Glauber dynamics of a lattice gas on the square bilayer

Every site of the square bilayer (each site has 4 in-plane bonds and 1 interlayer bond) has a particle (●) or none (○). A configuration's weight has a factor 2 per bond with both ends occupied and 1/4 per particle. At rate 1 each site is redrawn given the rest. Bound the generator's least nonzero decay rate Δ, for all large periodic systems whose sides are multiples of 6 cells.

All bounds and ranges are rounded outwards (lower limits down, upper ones up). The percentage width comes from the printed bounds.

Dobrushin's bound. A one-site difference between two coupled copies heals at rate 1. It spreads to a neighbour no faster than its influence, the total variation by which it changes that neighbour's law. So Δ ≥ 1 − Σ influence. Throughout, outside neighbours are treated as independent, even if shared or adjacent, which only adds cases. A site's law, as one neighbour (the partner) changes, with one row for each value of its odds:
other neighbours | odds ●:○ without the partner | P(●) if the partner is ●, ○ | influence
in-plane bond:
in-plane ●●●, interlayer ● | 4:1 | 8/9, 4/5 | 4/45
in-plane ●●●, interlayer ○ | 2:1 | 4/5, 2/3 | 2/15
in-plane ●●○, interlayer ○ | 1:1 | 2/3, 1/2 | 1/6
in-plane ●○○, interlayer ○ | 1:2 | 1/2, 1/3 | 1/6
in-plane ○○○, interlayer ○ | 1:4 | 1/3, 1/5 | 2/15
interlayer bond:
in-plane ●●●● | 4:1 | 8/9, 4/5 | 4/45
in-plane ●●●○ | 2:1 | 4/5, 2/3 | 2/15
in-plane ●●○○ | 1:1 | 2/3, 1/2 | 1/6
in-plane ●○○○ | 1:2 | 1/2, 1/3 | 1/6
in-plane ○○○○ | 1:4 | 1/3, 1/5 | 2/15
Here 1 − (4·1/6 + 1·1/6) gives Δ ≥ 1/6.

Pairs. Minus the generator is a sum H of projectors hₓ = 1 − (conditional average over site x), which commute unless adjacent, so H² ≥ H + Σ{h,h′} over bonds. Also {h,h′} ≥ −c(h + h′), with c the two sites' maximal correlation given the rest. The largest distinct values:
bond | their odds without each other | joint weights | c²
in-plane | 1:1, 1:1 | [[2,1], [1,1]] | 1²/(3·2·3·2) = 1/36
interlayer | 1:1, 1:1 | [[2,1], [1,1]] | 1²/(3·2·3·2) = 1/36
So the largest c on each bond equals the largest influence, and this gains nothing on Dobrushin.

The coefficient of h may depend on the other sites, which h leaves alone. An exact check shows {h,h′} + ah + a′h′ ≥ 0 with these a, listed by the site's odds without its partner, for partner ●, ○:
in-plane bond: 4:1 → 0.155, 0.045; 2:1 → 0.183, 0.08; 1:1 → 0.205, 0.12; 1:2 → 0.207, 0.148; 1:4 → 0.181, 0.155
interlayer bond: 4:1 → 0.155, 0.045; 2:1 → 0.183, 0.08; 1:1 → 0.205, 0.12; 1:2 → 0.207, 0.148; 1:4 → 0.181, 0.155
Over its bonds, a site's a add up, for example, to 0.045 + 3·0.183 + 0.183 = 0.777 amid in-plane ●●●○, interlayer ●; 2·0.08 + 2·0.205 + 0.205 = 0.775 amid in-plane ●●○○, interlayer ●; 0.08 + 3·0.205 + 0.08 = 0.775 amid in-plane ●●●○, interlayer ○; 2·0.12 + 2·0.207 + 0.12 = 0.774 amid in-plane ●●○○, interlayer ○; 3·0.12 + 0.207 + 0.207 = 0.774 amid in-plane ●○○○, interlayer ●; 3·0.148 + 0.181 + 0.148 = 0.773 amid in-plane ●○○○, interlayer ○; 4·0.148 + 0.181 = 0.773 amid in-plane ○○○○, interlayer ●. The largest possible sum is 0.777, so Δ ≥ 0.223.

Clusters. A semidefinite program shares the products in H² among the bonds and the connected sets of k sites, so that each set's Σb{h,h′} + Σah is ≥ 0 for every boundary. Then Δ ≥ 1 − Σa, summed over the sets that contain a site.
k | shapes | boundary cases | Δ ≥ (each a constant) | Δ ≥ (each a depends on the neighbours) | unknowns in the latter | seconds
2 | 2 | 30 | 0.166 | 0.227 | 20 | 0.02
3 | 2 | 190 | 0.166 | 0.242 | 83 | 0.3
4 | 7 | 1311 | 0.182 | 0.256 | 237 | 9
Without the positive products of non-neighbours, k = 4 gives 0.241.

Upper bound. Δ ≤ ⟨H²⟩/⟨H⟩ for any test function. Take Σεₓuₓ, with u = 1, 0 on ●, ○ and ε of one sign. With dₓ = hₓuₓ, the ratio is 1 + 2Σ_bonds Re(ε*ε′)⟨dd′⟩/Σ_sites |ε|²⟨d²⟩. Each average lies between its extremes over all boundary conditions of a surrounding patch:
patch | ⟨d²⟩ | ⟨dd′⟩ in-plane | ⟨dd′⟩ interlayer | Δ ≤
10 sites (0.02 s) | 0.143 to 0.22 | −0.0346 to −0.0161 | −0.0343 to −0.0163 | 0.634
14 sites (0.03 s) | 0.151 to 0.215 | −0.0336 to −0.0171 | −0.0334 to −0.0174 | 0.601
20 sites (0.5 s) | 0.156 to 0.21 | −0.0319 to −0.0186 | −0.0314 to −0.0188 | 0.557
Per cell, the last is 1 + (−8·0.0186 − 2·0.0188)/(2·0.21). So 0.256 ≤ Δ ≤ 0.557, a width of 54% of the upper bound.